Ground-state bootstrap of a ring of quartic oscillators

On the whole of ℝ⁴, with ħ = 1, H = ½(p_x² + p_y² + p_z² + p_w²) + V and
  V = 0.5(x² + y² + z² + w²) + 0.1(x⁴ + y⁴ + z⁴ + w⁴) + [(x² − w²)² + (x² − y²)² + (y² − z²)² + (z² − w²)²] + x².
Bound the ground energy E₀ on both sides.

Bounds, including derived ones, are rounded outwards (lower ones down, upper ones up). Widths, growth factors and percentages come from the printed numbers, and keep two significant digits.

Expanded, V = 2.1x⁴ − 2x²y² − 2x²w² + 2.1y⁴ − 2y²z² + 2.1z⁴ − 2z²w² + 2.1w⁴ + 1.5x² + 0.5y² + 0.5z² + 0.5w². The ground state is invariant under w → −w, z → −z, y → −y, x → −x and (y, w) → (w, y). The partial derivatives of V are
  V_x = 8.4x³ − 4xy² − 4xw² + 3x
  V_y = −4x²y + 8.4y³ − 4yz² + y
  V_z = −4y²z + 8.4z³ − 4zw² + z
  V_w = −4x²w − 4z²w + 8.4w³ + w
Stationarity, ⟨[H, O]⟩ = 0, gives
  O = xp_x: ⟨p_x²⟩ = 8.4⟨x⁴⟩ − 4⟨x²y²⟩ − 4⟨x²w²⟩ + 3⟨x²⟩
  O = yp_y: ⟨p_y²⟩ = −4⟨x²y²⟩ + 8.4⟨y⁴⟩ − 4⟨y²z²⟩ + ⟨y²⟩
  O = zp_z: ⟨p_z²⟩ = −4⟨y²z²⟩ + 8.4⟨z⁴⟩ − 4⟨z²w²⟩ + ⟨z²⟩
So E₀ = ⟨ε⟩, with ε = 6.3x⁴ − 6x²y² − 6x²w² + 6.3y⁴ − 6y²z² + 6.3z⁴ − 6z²w² + 6.3w⁴ + 3x² + y² + z² + w².

Every state has ⟨O†O⟩ ≥ 0, and the ground state also has ⟨O†[H, O]⟩ ≥ 0, as O cannot lower its energy. For O = ∂_x + W, with a polynomial W, these are ⟨P⟩ ≥ 0 and ⟨N⟩ ≥ 0, where
  P = xV_x + W² − W_x, N = ½V_xx − 2WV_x + 0.5|∇W|², and likewise in the other variables.

From below:
  O = ∂_x + 1.5x: P₁ = 8.4x⁴ − 4x²y² − 4x²w² + 5.25x² − 1.5
  O = ∂_y + 1.2y: P₂ = −4x²y² + 8.4y⁴ − 4y²z² + 2.44y² − 1.2
  O = ∂_z + 1.2z: P₃ = −4y²z² + 8.4z⁴ − 4z²w² + 2.44z² − 1.2
  O = ∂_w + 1.2w: P₄ = −4x²w² − 4z²w² + 8.4w⁴ + 2.44w² − 1.2
  ε − 0.5P₁ − 0.5P₂ − 0.5P₃ − 0.5P₄ = 2.1x⁴ − 2x²y² − 2x²w² + 2.1y⁴ − 2y²z² + 2.1z⁴ − 2z²w² + 2.1w⁴ + 0.375x² − 0.22y² − 0.22z² − 0.22w² + 2.55
This equals 2.43 + vᵀGv, where the positive pivots of G's Gaussian elimination show that it is a sum of squares:
  v = (w², z², y², x², 1), G = [2.1, −1, 0, −1, −0.11; −1, 2.1, −1, 0, −0.11; 0, −1, 2.1, −1, −0.11; −1, 0, −1, 2.1, 0.1875; −0.11, −0.11, −0.11, 0.1875, 0.12], pivots ≈ 2.1, 1.6, 1.5, 0.36, 0.043
Hence E₀ ≥ 2.43.

From above:
  O = ∂_x + 4.4x: N₅ = −73.92x⁴ + 35.2x²y² + 35.2x²w² − 13.8x² − 2y² − 2w² + 11.18
  O = ∂_y + 4.7y: N₆ = 37.6x²y² − 78.96y⁴ + 37.6y²z² − 2x² + 3.2y² − 2z² + 11.545
  O = ∂_z + 4.8z: N₇ = 38.4y²z² − 80.64z⁴ + 38.4z²w² − 2y² + 3z² − 2w² + 12.02
  O = ∂_w + 4.7w: N₈ = 37.6x²w² + 37.6z²w² − 78.96w⁴ − 2x² − 2z² + 3.2w² + 11.545
  −ε − 0.18N₅ − 0.15N₆ − 0.15N₇ − 0.15N₈ = 7.0056x⁴ − 5.976x²y² − 5.976x²w² + 5.544y⁴ − 5.4y²z² + 5.796z⁴ − 5.4z²w² + 5.544w⁴ + 0.084x² − 0.82y² − 0.85z² − 0.82w² − 7.2789
This equals −9 + vᵀGv:
  v = (w², z², y², x², 1), G = [5.544, −2.7, 0, −2.988, −0.41; −2.7, 5.796, −2.7, 0, −0.425; 0, −2.7, 5.544, −2.988, −0.41; −2.988, 0, −2.988, 7.0056, 0.042; −0.41, −0.425, −0.41, 0.042, 1.7211], pivots ≈ 5.5, 4.5, 3.9, 1.1, 0.24
Hence E₀ ≤ 9.

Give weight 1 to x, y, z and w and weight 2 to each momentum. Both conditions, for all O up to a total weight, and stationarity, for products of two such O, form a semidefinite program in the moments. Its least and greatest ⟨H⟩ bound E₀, and its duals are checked exactly. The width between the bounds is relative to the zero-point energy, E₀ − min V ≈ 3.66.

constraints | free moments | lower | upper | width | seconds
⟨V⟩ with position moments only | 10 | 0 | none | — | 0.05
weight 2, without ⟨O†[H, O]⟩ ≥ 0 | 10 | 2.47 | none | — | 0.09
weight 2 (19 operators) | 10 | 2.47 | 8.74 | 1.7 | 0.1
weight 3 (55 operators) | 27 | 3.646 | 3.88 | 0.064 | 0.4
weight 4 (140 operators) | 60 | 3.66369 | 3.6689 | 0.0014 | 1
weight 5 (316 operators) | 127 | 3.6640850 | 3.664132 | 1.3×10⁻⁵ | 7
weight 6 (660 operators) | 245 | 3.66409256 | 3.66409291 | 9.6×10⁻⁸ | 89

Trial states give E₀ ≤ 3.679 (Hartree product) and E₀ ≤ 3.6640944 (15 oscillator states a variable). The bootstrap's upper bound passes the first at weight 4.

With constraints left out at weight 4, each bound's distance from the opposite end of the best interval, [3.66409256, 3.66409291], grows by the factor in brackets:

restriction | lower | upper
no product of two momenta | 3.6624 (×4.2) | 3.6708 (×1.4)
no O above weight 2 mixes variables | 3.46 (×510) | 4.11 (×93)
⟨O†O⟩ only without momenta | 2.64 (×2500) | 4.17 (×110)
no O of weight 4 acts on x | 3.6597 (×11) | 3.717 (×11)
no O of weight 4 acts on y or w | 3.651 (×32) | 3.81 (×30)

The same constraints bound other means. The further columns are uncertified.

mean of | certified at weight 4 | a loose optimum at weight 2, without ⟨O†[H, O]⟩ ≥ 0 | Hartree product state
x² | [0.20942, 0.21028] | 0.32 | 0.21
y² | [0.2398, 0.2416] | 0.41 | 0.24
z² | [0.2422, 0.2443] | 0.43 | 0.24
x²y² | [0.05339, 0.05432] | 0.13 | 0.050
z²w² | [0.0623, 0.0638] | 0.18 | 0.057
y²w² | [0.0578, 0.0595] | 0.17 | 0.057
x⁴ | [0.12085, 0.12158] | 0.10 | 0.12
p_x² | [1.2156, 1.2180] | 0.77 | 1.22

O = z + 0.01x²z + 0.08y²z − 0.12z³ + 0.08zw² has zero mean, ⟨O[H, O]⟩ ≤ 0.463 and ⟨O²⟩ ≥ 0.2266, so E₁ − E₀ ≤ 2.044 (diagonalization gives 2.024). A Gaussian with variances 0.2, 0.22, 0.23 and 0.22 gives E₀ ≤ 3.7566, above the best upper bound by 2.5% of the zero-point energy. The harmonic approximation min V + ½Σω, with min V ≈ 0 and ω ≈ 1, 1, 1, 1.73, gives 2.365, which is provably too low.